A donor in a parabolic well and a perpendicular magnetic field

The confinement has ω_z = 0.1, and B = 3 lies along z. In effective atomic units and without spin, H = ½(p + A)² + 0.005z² − 1/r, with A = (−1.5y, 1.5x, 0). Enclose E, the lowest level with L_z = m = 0 and even parity under z → −z, in the 3D continuum.

Bounds, including intermediate ones, are rounded outwards (lower ones down, upper ones up), and each ε up to which W ≥ 0 is proved is rounded down. Gaps and percentages come from the printed numbers.

In this sector H = H₀ − 1/r with H₀ = ½p² + 1.125ρ² + 0.005z², where ρ² = x² + y². Its transverse frequency is 1.5. Its spectrum in the sector starts at E₀ = 1.5 + 0.5·0.1 = 1.55.

Dropping the harmonic terms leaves the Coulomb level n = 1, so E ≥ −1/2. By the diamagnetic inequality, 0.285(p + A)² − 1/r ≥ −0.5/0.57. The rest of H is at least 0.677, so E ≥ −0.201. Giving 0.31p² to the attraction puts its level n = 1 at −0.5/0.62. Then H₀ − 0.31p² starts at 1.55·√0.38 ≥ 0.955. Together, E ≥ 0.148. From above, the trial function e^(−λr) with nℓ = 1s has ⟨H⟩ = 0.5λ² − λ + 2.255/λ², and λ = 1.8 gives E ≤ 0.516.

To prove E ≥ ε, show that H − ε has no negative eigenvalue. For a share t of the kinetic energy, write H − ε = [t(p² + λ²)/2 − 1/r] + W. The bracket is diagonal in the Sturmians, which are Coulomb functions with the common exponent λ and ⟨1/r⟩ = 1. Its entries are tλn − 1, with n = radial nodes + ℓ + 1, so only the first few are negative. If W ≥ 0, then W ≥ WP(PWP)⁻¹PW for any projector P (Aronszajn), and with P on a few Sturmians that leaves a finite matrix. For one function φ, with w = ⟨s, Wφ⟩ on each Sturmian s, the determinant changes sign, so that one negative eigenvalue is lifted, if ⟨φ, Wφ⟩ + Σw²/(tλn − 1) < 0. Sturmians left out of a table have w = 0.

Take t = 0.437, λ = 2 and ε = 0.284. Then H₀ − 0.2185p² starts at 1.55·√0.563 ≥ 1.1630. That is at least ε + tλ²/2 = 1.158, so W ≥ 0. For the single Sturmian φ with nℓ = 1s,
  Wφ = [1.126/r − 2.284 + 1.125ρ² + 0.005z²]φ.
The table has each operator's element between s and φ at λ = 1. By scaling, w is their sum with the weights −2.284/2 = −1.142, 1.125/2³ = 0.140625 and 0.005/2³ = 0.000625, plus 1.126 for s = φ.
s (nℓ) | overlap | ρ² | z² | w | tλn − 1 | w²/(tλn − 1)
1s | 1 | 2 | 1 | 0.26588 | −0.126 | −0.56105
2s | −√2/2 | −3√2 | −3√2/2 | 0.20957 | 0.748 | 0.058716
3s | 0 | 2√3 | √3 | 0.48822 | 1.622 | 0.14695
3d | 0 | −√6 | √6 | −0.34293 | 1.622 | 0.072504
4s | 0 | −1 | −1/2 | −0.14094 | 2.496 | 0.0079584
4d | 0 | 1 | −1 | 0.14000 | 2.496 | 0.0078526
The last column and ⟨φ, Wφ⟩ = 0.26588 add up to −0.0012 < 0. That lifts the bracket's only negative entry, so E ≥ 0.284.

Now P takes all Sturmians with n ≤ N. The upper bound is Rayleigh–Ritz's in the same shells, with its own λ, and both are checked in interval arithmetic.
N | functions | λ | t | lower | upper | gap/binding | seconds, given λ
1 | 1 | 2.1 | 0.41 | 0.286 | 0.52 | 0.19 | 0.008
2 | 2 | 2.9 | 0.246 | 0.304 | 0.421 | 0.097 | 0.009
3 | 4 | 2.3 | 0.349 | 0.326 | 0.354 | 0.023 | 0.01
5 | 9 | 2.3 | 0.346 | 0.3345 | 0.3397 | 0.0043 | 0.01
7 | 16 | 3 | 0.227 | 0.33759 | 0.33828 | 5.7e-4 | 0.01
10 | 30 | 4 | 0.1376 | 0.337977 | 0.338023 | 3.8e-5 | 0.02
14 | 56 | 3 | 0.2276 | 0.33800217 | 0.33800312 | 7.8e-7 | 0.02
The binding energy obeys 1.21199688 ≤ E₀ − E ≤ 1.21199783, and relative gaps use its lower end. The earlier lower bounds fall short of the best upper one by 69% (free atom), 44% (diamagnetic inequality), 16% (shared kinetic energy) and 4.5% (one-function projection).

Perturbation theory from −1/2 adds 2.255 at first order, and −18.22 (ℓ = 0) and −1568/375 (ℓ = 2) at second order. Its total, −20.6, is below the best lower bound by 1730% of the binding energy.

Keeping only the lowest angular momenta, at N = 10 and the same λ, with t searched afresh:
max ℓ | its weight in ψ at N = 14 (uncertified) | lower | upper
0 | 0.9676 | 0.311 | 0.402
2 | 0.0304 | 0.3355 | 0.3442
4 | 0.0018 | 0.33764 | 0.33877
6 | 1.5e-4 | 0.337930 | 0.33811

At N = 10 and λ = 4, a small t leaves more Sturmians with tλn < 1, and a large t makes W ≥ 0 fail sooner:
t | 1/(tλ) | W ≥ 0 is proved up to ε = | lower
0.01 | 25.0 | 1.462 | none found
0.03 | 8.33 | 1.286 | 0.3363
0.08 | 3.13 | 0.846 | 0.33784
0.1376 | 1.82 | 0.338 | 0.337977
0.27 | 0.926 | −0.836 | −0.84

The best Ritz function's moments (uncertified), with the first trial's in brackets, are ⟨1/r⟩ ≈ 1.57 (1.80), ⟨ρ²⟩ ≈ 0.497 (0.617) and ⟨z²⟩ ≈ 0.503 (0.309).

Other levels, bounded the same way:
sector | level | lower | upper | level − E ≥ | ≤
m = 0, odd in z | 1 | 1.2079 | 1.2080 | 0.8698 | 0.8700
m = −1, even in z | 1 | 0.8016 | 0.8017 | 0.4635 | 0.4637
m = −1, odd in z | 1 | 1.2668 | 1.2669 | 0.9287 | 0.9289

The sector's lowest level of H + gρ² is concave in g, and its slope is the mean ⟨ρ²⟩. So the chords between lower bounds at ±g and E ≤ 0.33800312 enclose that mean.
g | lower at g | lower at −g | mean ≥ | ≤
0.3 | 0.47991648 | 0.17998173 | 0.473 | 0.527
0.03 | 0.35282612 | 0.32301922 | 0.4941 | 0.4995
0.003 | 0.33949157 | 0.33651039 | 0.4961 | 0.4976
The magnetic moment is −dE/dB = −0.75⟨ρ²⟩, so it lies between −0.3732 and −0.3720.